Checking a proposed bound for the XY model in a field on a triangle

Each site has a spin ½ with Pauli matrices X, Y, Z, and a string is a product of these. A bound on the lowest eigenvalue E₀ is claimed by adding the numbered lines. Is the proof sound, and is the claim true?
  (a) H = X₁X₂ + X₁X₃ + X₂X₃ − Y₁Y₂ − Y₁Y₃ − Y₂Y₃ − 4Z₁ − 4Z₂ − 4Z₃
    (1) −Y₁Y₂ − Y₁Y₃ − Y₂Y₃ ≥ −1, as the strings commute, and their product keeps the three terms from all being negative
    (2) X₁X₂ + X₁X₃ + X₂X₃ ≥ −1, as one term is frustrated
    (3) −4Z₁ ≥ −4
    (4) −4Z₂ ≥ −4
    (5) −4Z₃ ≥ −4
    Claim: E₀ ≥ −14
  (b) H = −2X₁X₂ − 2X₁X₃ − 2X₂X₃ − Y₁Y₂ − Y₁Y₃ − Y₂Y₃ − 3Z₁ − 3Z₂ − 3Z₃
    (1) −Y₁Y₂ − Y₁Y₃ − Y₂Y₃ ≥ −1, as one term is frustrated
    (2) −3Z₁ − 2X₁X₂ ≥ −√13, as these anticommute
    (3) −3Z₂ − 2X₂X₃ ≥ −√13, as these anticommute
    (4) −2X₁X₃ − 3Z₃ ≥ −√13, as these anticommute
    Claim: E₀ ≥ −1 − 3√13
  (c) H = −X₁X₂ − X₁X₃ − X₂X₃ − 3Y₁Y₂ − 3Y₁Y₃ − 3Y₂Y₃ − 2X₁ − 2X₂ − 2X₃
    (1) −X₂X₃ − 2X₂ − 2X₃ ≥ −3, as one term is frustrated
    (2) −2X₁ − 3Y₁Y₂ ≥ −√13, as these anticommute
    (3) −X₁X₂ − 3Y₁Y₃ ≥ −√10, as these anticommute
    (4) −X₁X₃ − 3Y₂Y₃ ≥ −√10, as these anticommute
    Claim: E₀ ≥ −3 − 2√10 − √13

Proved bounds are rounded outwards (lower ones down, upper ones up). Percentages come from the rounded numbers as printed.

(a) Line by line:
(1) (−Y₁Y₂)(−Y₁Y₃) = Y₂Y₃, so when the first two terms are negative the third is negative too. The least value is −3, not −1.
(2) (X₁X₂)(X₁X₃) = X₂X₃, so when the first two terms are negative the third is positive. The cheapest term to give up leaves −1.
(3) (−4Z₁)² = 16, so the minimum is −4.
(4) (−4Z₂)² = 16, so the minimum is −4.
(5) (−4Z₃)² = 16, so the minimum is −4.
The left sides add up to H. With line (1) corrected, the argument proves only E₀ ≥ −3 − 1 − 4 − 4 − 4 = −16, against the claimed −14.

For an upper bound, take the state (unnormalized, with Z = 1 on ↑):
  7|↑↑↑⟩ − |↑↓↓⟩ − |↓↑↓⟩ − |↓↓↑⟩ on sites 1, 2 and 3, with ⟨Z₁⟩ = ⟨Z₂⟩ = ⟨Z₃⟩ = 12/13, ⟨X₁X₂⟩ = ⟨X₁X₃⟩ = ⟨X₂X₃⟩ = −3/13, ⟨Y₁Y₂⟩ = ⟨Y₁Y₃⟩ = ⟨Y₂Y₃⟩ = 4/13
This gives ⟨H⟩ = −3/13 − 3/13 − 3/13 − 4/13 − 4/13 − 4/13 − 4·(12/13) − 4·(12/13) − 4·(12/13) = −165/13 ≤ −12.6923. That does not contradict the claim.

On any set of mutually anticommuting strings P, Σ⟨P⟩² ≤ 1, because the operator Σ⟨P⟩P has the mean Σ⟨P⟩² and squares to that same number. These inequalities can be added with weights. The weighted sets
  1 × {X₁X₃, Y₁Y₂, Z₁}
  1 × {X₂X₃, Y₁Y₃, Z₃}
  1 × {X₁X₂, Y₂Y₃, Z₂}
add up to ⟨X₁X₂⟩² + ⟨X₁X₃⟩² + ⟨X₂X₃⟩² + ⟨Y₁Y₂⟩² + ⟨Y₁Y₃⟩² + ⟨Y₂Y₃⟩² + ⟨Z₁⟩² + ⟨Z₂⟩² + ⟨Z₃⟩² ≤ 3. By Cauchy–Schwarz, with each squared coupling divided by its coefficient in that sum,
  ⟨H⟩² ≤ 3·(1 + 1 + 1 + 1 + 1 + 1 + 16 + 16 + 16) = 162,
so E₀ ≥ −9√2 ≥ −12.7280. The claim is true, though its proof was not sound.

Hence −12.7280 ≤ E₀ ≤ −12.6923, a gap of 0.28% of the trial energy's depth below the spectrum's mean (at 0). Numerically (uncertified) E₀ ≈ −12.7178, so the upper bound has 71% of the slack.

(b) Line by line:
(1) (−Y₁Y₂)(−Y₁Y₃) = Y₂Y₃, so when the first two terms are negative the third is negative too. The least value is −3, not −1.
(2) (−3Z₁ − 2X₁X₂)² = 13, so the minimum is −√13.
(3) (−3Z₂ − 2X₂X₃)² = 13, so the minimum is −√13.
(4) (−2X₁X₃ − 3Z₃)² = 13, so the minimum is −√13.
The left sides add up to H. With line (1) corrected, the argument proves only E₀ ≥ −3 − √13 − √13 − √13 = −3 − 3√13 ≥ −13.8167, against the claimed −1 − 3√13 ≈ −11.8167.

For an upper bound, take the state:
  6|↑↑↑⟩ + |↑↓↓⟩ + |↓↑↓⟩ + |↓↓↑⟩ on sites 1, 2 and 3, with ⟨Z₁⟩ = ⟨Z₂⟩ = ⟨Z₃⟩ = 35/39, ⟨X₁X₂⟩ = ⟨X₁X₃⟩ = ⟨X₂X₃⟩ = 14/39, ⟨Y₁Y₂⟩ = ⟨Y₁Y₃⟩ = ⟨Y₂Y₃⟩ = −10/39
This gives ⟨H⟩ = −2·(14/39) − 2·(14/39) − 2·(14/39) + 10/39 + 10/39 + 10/39 − 3·(35/39) − 3·(35/39) − 3·(35/39) = −123/13 ≤ −9.4615. That does not contradict the claim.

The weighted sets
  1 × {X₁X₃, Y₁Y₂, Z₁}
  1 × {X₂X₃, Y₁Y₃, Z₃}
  1 × {X₁X₂, Y₂Y₃, Z₂}
add up to ⟨X₁X₂⟩² + ⟨X₁X₃⟩² + ⟨X₂X₃⟩² + ⟨Y₁Y₂⟩² + ⟨Y₁Y₃⟩² + ⟨Y₂Y₃⟩² + ⟨Z₁⟩² + ⟨Z₂⟩² + ⟨Z₃⟩² ≤ 3. By Cauchy–Schwarz,
  ⟨H⟩² ≤ 3·(4 + 4 + 4 + 1 + 1 + 1 + 9 + 9 + 9) = 126,
so E₀ ≥ −3√14 ≥ −11.2250. The claim is true, though its proof was not sound.

Hence −11.2250 ≤ E₀ ≤ −9.4615, a gap of 19% of the trial energy's depth below the spectrum's mean (at 0). Numerically E₀ ≈ −9.4641, so the lower bound has over 99% of the slack.

(c) Line by line:
(1) (−X₂X₃)(−X₂) = X₃, so when the first two terms are negative the third is negative too. The least value is −5, not −3.
(2) (−2X₁ − 3Y₁Y₂)² = 13, so the minimum is −√13.
(3) (−X₁X₂ − 3Y₁Y₃)² = 10, so the minimum is −√10.
(4) (−X₁X₃ − 3Y₂Y₃)² = 10, so the minimum is −√10.
The left sides add up to H. With line (1) corrected, the argument proves only E₀ ≥ −5 − √13 − √10 − √10 = −5 − 2√10 − √13 ≥ −14.9302, against the claimed −3 − 2√10 − √13 ≈ −12.9301.

For an upper bound, take the state:
  |↑↑↓⟩ + |↑↓↑⟩ + |↑↓↓⟩ + |↓↑↑⟩ + |↓↑↓⟩ + |↓↓↑⟩ on sites 1, 2 and 3, with ⟨X₁⟩ = ⟨X₂⟩ = ⟨X₃⟩ = ⟨X₁X₂⟩ = ⟨X₁X₃⟩ = ⟨Y₁Y₂⟩ = ⟨Y₁Y₃⟩ = ⟨X₂X₃⟩ = ⟨Y₂Y₃⟩ = 2/3
This gives ⟨H⟩ = −2/3 − 2/3 − 2/3 − 3·(2/3) − 3·(2/3) − 3·(2/3) − 2·(2/3) − 2·(2/3) − 2·(2/3) = −12. That does not contradict the claim.

The weighted sets
  2 × {Y₁Y₂, X₁}
  1 × {Y₁Y₂, X₂}
  1 × {X₁X₂, Y₁Y₃}
  1 × {X₂X₃, Y₁Y₃}
  1 × {Y₁Y₃, X₃}
  1 × {X₁X₃, Y₂Y₃}
  1 × {Y₂Y₃, X₂}
  1 × {Y₂Y₃, X₃}
add up to ⟨X₁X₂⟩² + ⟨X₁X₃⟩² + ⟨X₂X₃⟩² + 3⟨Y₁Y₂⟩² + 3⟨Y₁Y₃⟩² + 3⟨Y₂Y₃⟩² + 2⟨X₁⟩² + 2⟨X₂⟩² + 2⟨X₃⟩² ≤ 9. By Cauchy–Schwarz,
  ⟨H⟩² ≤ 9·(1 + 1 + 1 + 9/3 + 9/3 + 9/3 + 4/2 + 4/2 + 4/2) = 162,
so E₀ ≥ −9√2 ≥ −12.7280. The claim is true, though its proof was not sound.

Hence −12.7280 ≤ E₀ ≤ −12, a gap of 6.1% of the trial energy's depth below the spectrum's mean (at 0). Numerically E₀ ≈ −12.0000, so the lower bound has all of the slack.